Bounds on the addition energy of a 12-site piece of the triangular lattice in the extended Hubbard model

The sites, with one orbital each, lie on a triangular grid:

   1
 2   3   4   5
       6   7       8   9
            10  11  12

The 17 nearest-neighbour bonds are 1–2–3–4–5, 6–7, 8–9, 10–11–12, 1–3, 3–6, 4–6, 4–7, 5–7, 7–10, 8–11, 8–12 and 9–12. The Hamiltonian is H = −t Σ hᵢⱼ + U Σ nᵢ↑nᵢ↓ + V Σ (nᵢ − 1)(nⱼ − 1), where hᵢⱼ = Σσ (c†ᵢσ cⱼσ + h.c.) hops along a bond. Here t = −1, U = 12 and V = 1.5 on the bonds, so energies are in units of |t|.

E(N) is the lowest energy of this finite lattice model with N electrons and any spin. We bound Δ = E(7) + E(5) − 2E(6).

Bounds are rounded outwards (lower ones down, upper ones up). Differences and percentages come from the printed numbers.

The one-electron levels are −2.0981, −1.7213, −1.5454, −1 (three times), −0.3074, 0.1812, 0.8286, 1.8586, 2.6408 and 3.1630, so six free electrons close a shell below a gap of 0.5454. The interaction alone is least for occupations such as 001100110010, 101100110010 and 101100111010, with 5, 6 and 7 electrons.

energy | N = 5 | N = 6 | N = 7 | second difference
free electrons | −9.1842 | −10.7296 | −11.7296 | 0.5454
least interaction energy | 3 | 1.5 | 0 | 0
best determinant found (upper bounds) | −2.181 | −4.829 | −6.742 | 0.735
Lanczos vector (upper bounds) | −2.254 | −4.895 | −7.021 | 0.515

The Lanczos vectors have spins 1/2, 2 and 1/2. To prove Δ > 0, lower bounds on E(5) and E(7) must add up to more than 2×(−4.895) = −9.790. For each N we minimize ⟨H⟩ over moments for which ⟨A†B⟩ is a positive semidefinite matrix and ⟨A†(Σnᵢ − N)⟩ = 0, averaging over the four permutations of the sites that preserve H, and verify the dual solution in interval arithmetic. For N = 5 and 7 every multiplet has a member with total Sᶻ = ½, so that is fixed too. At odd N, operators that lead to an impossible sector are set to annihilate the state. Rung 0 draws A and B from 1, cᵢσ, nᵢ, nᵢ↑nᵢ↓, cᵢ↑cᵢ↓ and the spins Sᵢ, and each later rung adds a family, all together with adjoints, spin-rotated images and i ↔ j.

rung | added | most moments | seconds | E(5) ≥ | E(6) ≥ | E(7) ≥ | Δ ≥ | Δ ≤
0 | – | 635 | 0.4 | −5.480 | −8.780 | −11.475 | −7.165 | 8.285
1 | nᵢ↓cᵢ↑ on the 12 sites | 913 | 0.7 | −4.554 | −7.657 | −10.195 | −4.959 | 6.039
2 | c†ᵢσ cⱼσ′ and cᵢσ cⱼσ′ on the 17 bonds | 3089 | 25 | −2.712 | −5.615 | −8.028 | −0.950 | 1.955
3 | Sᶻᵢcⱼ↑ + S⁻ᵢcⱼ↓ on the 17 bonds | 4402 | 62 | −2.587 | −5.488 | −7.840 | −0.637 | 1.701

No rung decides the sign of Δ, which the trial states put at 0.515. The last brackets on the three energies are 0.333, 0.593 and 0.819 wide, which makes that on Δ 2.338 wide, or 454% of the trial states' |Δ|.

Rung 1 gives these bounds when it is told less about the sector.

rung 1 with | E(5) ≥ | E(6) ≥ | E(7) ≥ | Δ ≥ | Δ ≤
no condition on Sᶻ | −4.573 | −7.657 | −10.201 | −4.984 | 6.039
only ⟨Σnᵢ⟩ = N | −4.733 | −7.843 | −10.387 | −5.330 | 6.411

These are some of the last rung's uncertified moments, with the symmetry-averaged trial states' in brackets.

moment | N = 5 | N = 6 | N = 7
⟨n₁⟩ | 0.076 (0.073) | 0.380 (0.555) | 0.569 (0.561)
⟨n₃⟩ | 0.775 (0.808) | 0.708 (0.722) | 0.718 (0.737)
⟨n₄⟩ | 0.729 (0.777) | 0.737 (0.756) | 0.734 (0.759)
⟨n₅⟩ | 0.192 (0.183) | 0.246 (0.176) | 0.347 (0.228)
⟨n₆⟩ | 0.272 (0.212) | 0.369 (0.338) | 0.492 (0.360)
⟨n₇⟩ | 0.737 (0.785) | 0.738 (0.780) | 0.734 (0.799)
⟨n₈⟩ | 0.570 (0.676) | 0.658 (0.680) | 0.712 (0.741)
Σ⟨nᵢ↑nᵢ↓⟩ | 0.012 (0.014) | 0.014 (0.009) | 0.028 (0.034)

Around other electron numbers, rung 2 gives:

N | E(N) ≥ | E(N) ≤ | Δ ≥ | trial Δ | Δ ≤
2 | 11.297 | 11.459 | – | – | –
3 | 5.519 | 5.646 | 1.015 | 1.739 | 1.993
4 | 1.010 | 1.572 | −0.337 | 0.248 | 1.372
5 | −2.712 | −2.254 | −0.097 | 1.185 | 2.101
6 | −5.615 | −4.895 | −0.950 | 0.515 | 1.955
7 | −8.028 | −7.021 | −1.092 | 1.089 | 3.103
8 | −9.519 | −8.058 | −1.978 | 0.862 | 3.784
9 | −10.066 | −8.233 | −2.751 | 1.109 | 4.775
10 | −9.698 | −7.299 | – | – | –